Bounds on the charge dispersion of a superconducting island with Josephson energy 30 cos φ + 10 cos 6φ

A superconducting island has H = 4(n − g)² + V in units of its charging energy e²/2C, with V = 30 cos φ + 10 cos 6φ. The phase φ has period 2π, and n = −i d/dφ counts Cooper pairs, with no cut-off. The offset charge is g. Bound the charge dispersion, Δ, which is the ground energy at g = ½ minus that at g = 0.

Bounds, including derived ones, are rounded outwards (lower ones down, upper ones up). The relative width of Δ's interval comes from the printed numbers.

Gauging g away makes ψ periodic at g = 0 and antiperiodic at g = ½. Let E₀ be the lowest periodic level, and E₊ and E₋ the lowest even and odd antiperiodic ones, so that Δ = min(E₊, E₋) − E₀. In z = cos φ, V = 320z⁶ − 480z⁴ + 180z² + 30z − 10. Each of these states has the sign of a known function G, so μₜ = ∫zᵗ Gψ dφ are moments of a positive measure (Handy and Bessis). Write (H − E)Gh = GR, with primes for d/dz. Then ∫GRψ = 0 for h = zᵗ is their recursion, and their Hankel minors are nonnegative.
For E₀, with G = 1 and μ₀ = 1:
  R = (4z² − 4)h″ + 4zh′ + (320z⁶ − 480z⁴ + 180z² + 30z − 10 − E)h
  320μₜ₊₆ − 480μₜ₊₄ + 180μₜ₊₂ + 30μₜ₊₁ + [2(2t² − 5) − E]μₜ − 4t(t − 1)μₜ₋₂ = 0
  μ₆ = (10 + E − 30μ₁ − 180μ₂ + 480μ₄)/320
  μ₇ = (6μ₁ + Eμ₁ − 30μ₂ − 180μ₃ + 480μ₅)/320
  μ₈ = (46 + 3E − 90μ₁ − 552μ₂ + 2Eμ₂ − 60μ₃ + 1080μ₄)/640
  μ₄μ₆ − μ₅² = (10μ₄ + Eμ₄ − 30μ₁μ₄ − 180μ₂μ₄ + 480μ₄² − 320μ₅²)/320 ≥ 0
For E₊, with G = cos(φ/2) and μ₀ = 1:
  R = (4z² − 4)h″ + (8z − 4)h′ + (320z⁶ − 480z⁴ + 180z² + 30z − 9 − E)h
  320μₜ₊₆ − 480μₜ₊₄ + 180μₜ₊₂ + 30μₜ₊₁ + [(4t² + 4t − 9) − E]μₜ − 4tμₜ₋₁ − 4t(t − 1)μₜ₋₂ = 0
  μ₆ = (9 + E − 30μ₁ − 180μ₂ + 480μ₄)/320
  μ₇ = (4 + μ₁ + Eμ₁ − 30μ₂ − 180μ₃ + 480μ₅)/320
  μ₈ = (43 + 3E − 74μ₁ − 570μ₂ + 2Eμ₂ − 60μ₃ + 1080μ₄)/640
  μ₄μ₆ − μ₅² = (9μ₄ + Eμ₄ − 30μ₁μ₄ − 180μ₂μ₄ + 480μ₄² − 320μ₅²)/320 ≥ 0
For E₋, with G = sin(φ/2) and μ₀ = 1:
  R = (4z² − 4)h″ + (8z + 4)h′ + (320z⁶ − 480z⁴ + 180z² + 30z − 9 − E)h
  320μₜ₊₆ − 480μₜ₊₄ + 180μₜ₊₂ + 30μₜ₊₁ + [(4t² + 4t − 9) − E]μₜ + 4tμₜ₋₁ − 4t(t − 1)μₜ₋₂ = 0
  μ₆ = (9 + E − 30μ₁ − 180μ₂ + 480μ₄)/320
  μ₇ = (−4 + μ₁ + Eμ₁ − 30μ₂ − 180μ₃ + 480μ₅)/320
  μ₈ = (43 + 3E − 106μ₁ − 570μ₂ + 2Eμ₂ − 60μ₃ + 1080μ₄)/640
  μ₄μ₆ − μ₅² = (9μ₄ + Eμ₄ − 30μ₁μ₄ − 180μ₂μ₄ + 480μ₄² − 320μ₅²)/320 ≥ 0

An h with R > 0 contradicts this, and so excludes E. For G = 1 and E = −22.3,
  h = z⁸ − 2z⁷ − z⁶ + 2.7z⁵ − 0.12z³ − 0.47z² + 0.7z − 0.15
  h′ = 8z⁷ − 14z⁶ − 6z⁵ + 13.5z⁴ − 0.36z² − 0.94z + 0.7
  h″ = 56z⁶ − 84z⁵ − 30z⁴ + 54z³ − 0.72z − 0.94
  R = 320z¹⁴ − 640z¹³ − 800z¹² + 1824z¹¹ + 660z¹⁰ − 1664.4z⁹ − 122.1z⁸ + 321z⁷ − 121.7z⁶ + 281.61z⁵ + 103.8z⁴ − 109.896z³ − 19.301z² + 9.79z + 1.915
R is positive for −1 < z < 1, with minimum 0.011 at z ≈ −0.737. Here h changes sign at z ≈ 0.258. Kept only where h < 0, so that hR < 0, the test function is a trial state of energy below E, so E₀ < −22.3.
For G = sin(φ/2) and E = −24.5,
  h = −z⁶ + 2z⁴ + z³ + 0.3z² + 0.14z + 0.268
  h′ = −6z⁵ + 8z³ + 3z² + 0.6z + 0.14
  h″ = −30z⁴ + 24z² + 6z + 0.6
  R = −320z¹² + 1120z¹⁰ + 320z⁹ − 1044z⁸ − 465.2z⁷ + 118.26z⁶ + 148.8z⁵ + 266.36z⁴ + 129.7z³ − 19.71z² − 10.27z + 2.314
R is positive for −1 < z < 1, with minimum 0.019 at z ≈ −0.921. As h > 0 too, the local energy E + R/h exceeds E, and E₋ > −24.5 (Barta).
The table has the best bounds found as more moments are used, each with an exactly checked h. Diagonalization guides the search for E.

moments up to | E₀ | E₊ | E₋ | Δ | seconds
z⁶ | [−36.3, 40.5] | [−35.4, 41.1] | [−35.3, 41.4] | ≤ 77.4 | 0.1
z⁸ | [−32.4, −11.7] | [−21.4, 4.5] | [−32.3, −12.5] | ≤ 19.9 | 0.1
z¹⁰ | [−31.4, −13.3] | [−14.2, 1.7] | [−30.0, −14.3] | ≤ 17.1 | 0.2
z¹² | [−24.6, −19.3] | [−13.0, −0.8] | [−24.1, −21.4] | ≤ 3.2 | 0.2
z¹⁶ | [−23.08, −22.55] | [−9.39, −9.07] | [−23.01, −22.61] | ≤ 0.47 | 0.3
z²⁰ | [−22.8176, −22.8112] | [−9.227, −9.199] | [−22.8174, −22.8112] | ≤ 0.0064 | 0.4
z²⁴ | [−22.81470, −22.81403] | [−9.2126, −9.2113] | [−22.81450, −22.81418] | ≤ 0.00052 | 0.7
z²⁸ | [−22.814373, −22.814355] | [−9.2120178, −9.2120107] | [−22.814336, −22.814324] | [0.000019, 0.000049] | 1
z³² | [−22.814364011, −22.814363952] | [−9.21201425, −9.21201391] | [−22.814330063, −22.814330010] | [0.000033889, 0.000034001] | 2
z⁴⁰ | [−22.8143639813, −22.8143639809] | [−9.2120140719, −9.2120140717] | [−22.8143300365, −22.8143300357] | [0.0000339444, 0.0000339456] | 2

The last interval for Δ has a width of 3.5×10⁻⁵ times its midpoint. At g = ½ the ground state is odd about φ = 0 in this gauge, and the first excitation energy lies in [13.6023159638, 13.6023159648].

The same method gives Δ as the capacitance is scaled, with V and the unit of energy kept. The factors 2 and 3 were not tried, as diagonalization gives too small a Δ there.

factor | Δ
0.5 | [0.0036767, 0.0036816]
1 | [0.0000339444, 0.0000339456]